Three different atoms in a one-dimensional trap

Atoms A, B and C of masses 6, 6 and 1 move on a continuous line, each in a harmonic trap with ħ = ω = 1. Pairs repel by gδ(x − x′), with g(AB) = 10, g(AC) = 0.5 and g(BC) = 3. E is the lowest level of even parity of the internal motion, without the centre of mass's ½.

Bounds are rounded outwards (lower ones down, upper ones up). Gaps come from the printed numbers.

In mass-scaled coordinates this is a plane oscillator, where a pair of reduced mass μ makes a δ line of strength γ = g√μ: 10√3 = 17.321 for AB, 0.5√(6/7) = 0.46291 for AC and 3√(6/7) = 2.7775 for BC. Each ordering fills a wedge of angle φ, with cos²φ = 3 × (6/7)/6² = 1/14 (74.50°) for BAC, cos²φ = 3 × (6/7)/6² = 1/14 (74.50°) for ABC and cos²φ = (6/7) × (6/7)/1² = 36/49 (31.00°) for ACB. Free levels are 1, 3, 3, 3, 5, 5, 5, 5, …, and hard cores on all three pairs give 1 + 180°/74.50° in BAC, so 1 ≤ E ≤ 3.417.

In the free state with (0, 0) quanta along and across AB, √π V = 17.321 + 0.46291 + 2.7775 ≈ 20.561, so first order estimates 1 + 20.561/√π = 12.600, beyond even the hard-core value.

Weinstein weakens each line by letting it act on only n Hermite modes. With G their free resolvent, each negative eigenvalue of 1/γ + G(ε) is a level lifted above ε. Take ε = 2.31 and the mode exp(−x²/2), which leaves 1.81 for the motion across. On one line G = Γ(−0.655)/2Γ(−0.155) = 0.273706. Between lines √π G = Σⱼ C(2j, j) 4⁻ʲ cos²ʲφ/(2j + 1 − ε):
AB and AC: −1/1.31 + (1/28)/0.69 + (3/1568)/2.69 + 0.000114/4.69 + 7.12×10⁻⁶/6.69 + …, so the whole series gives G = −0.401061
AB and BC: −1/1.31 + (1/28)/0.69 + (3/1568)/2.69 + 0.000114/4.69 + 7.12×10⁻⁶/6.69 + …, so G = −0.401061
AC and BC: −1/1.31 + (18/49)/0.69 + (486/2401)/2.69 + 0.124/4.69 + 0.0797/6.69 + …, so G = −0.058143.
On AB, AC and BC, 1/γ + G = [[0.057735 + 0.273706, −0.401061, −0.401061], [−0.401061, 2.160247 + 0.273706, −0.058143], [−0.401061, −0.058143, 0.360041 + 0.273706]], with eigenvalues −0.00090, 0.892 and 2.51. Of one free level under 2.31, none can stay, so E ≥ 2.31. At 2.36, [[0.382, −0.383, −0.383], [−0.383, 2.484, −0.018], [−0.383, −0.018, 0.684]] lifts zero of one, too few.

Rayleigh–Ritz with polynomials in each wedge's polar coordinates gives upper bounds. Gaps are relative to the shift from 1, about 1.70.
n | trial functions | lower | upper | gap | time
1 | 7 | 2.31 | 2.86 | 32% | 80 ms
2 | 19 | 2.667 | 2.704 | 2.2% | 90 ms
4 | 61 | 2.6959 | 2.7014 | 0.32% | 0.11 s
8 | 127 | 2.7000 | 2.7014 | 0.082% | 0.17 s
16 | 271 | 2.70100 | 2.70138 | 0.022% | 0.36 s
32 | 433 | 2.70126 | 2.70138 | 0.0071% | 1.1 s
So 2.70126 ≤ E ≤ 2.70138. Eight modes give 1.777 without AB (whose trial ⟨V⟩ is 0.054), 2.490 without AC (whose trial ⟨V⟩ is 0.167) and 2.135 without BC (whose trial ⟨V⟩ is 0.152).

The same methods enclose the other low levels of this symmetry.
level | free | bounds (lower at n = 8) | all cores hard
second | 3 | [3.213016, 3.213114] | 1 + 180°/74.50° ≈ 3.416 in ABC
third | 3 | [4.36945, 4.36983] | 3 + 180°/74.50° ≈ 5.416 in BAC
fourth | 3 | [4.6446, 4.6485] | 3 + 180°/74.50° ≈ 5.416 in ABC
fifth | 5 | [5.18781, 5.18808] | 1 + 360°/74.50° ≈ 5.832 in BAC
sixth | 5 | [5.485225, 5.485237] | 1 + 360°/74.50° ≈ 5.832 in ABC

Scaling all couplings:
g(AB), g(AC), g(BC) | lower at n = 16 | upper
1, 0.05, 0.3 | 1.704283 | 1.704357
5, 0.25, 1.5 | 2.41887 | 2.41925
20, 1, 6 | 2.93303 | 2.93330
100, 5, 30 | 3.274201 | 3.274276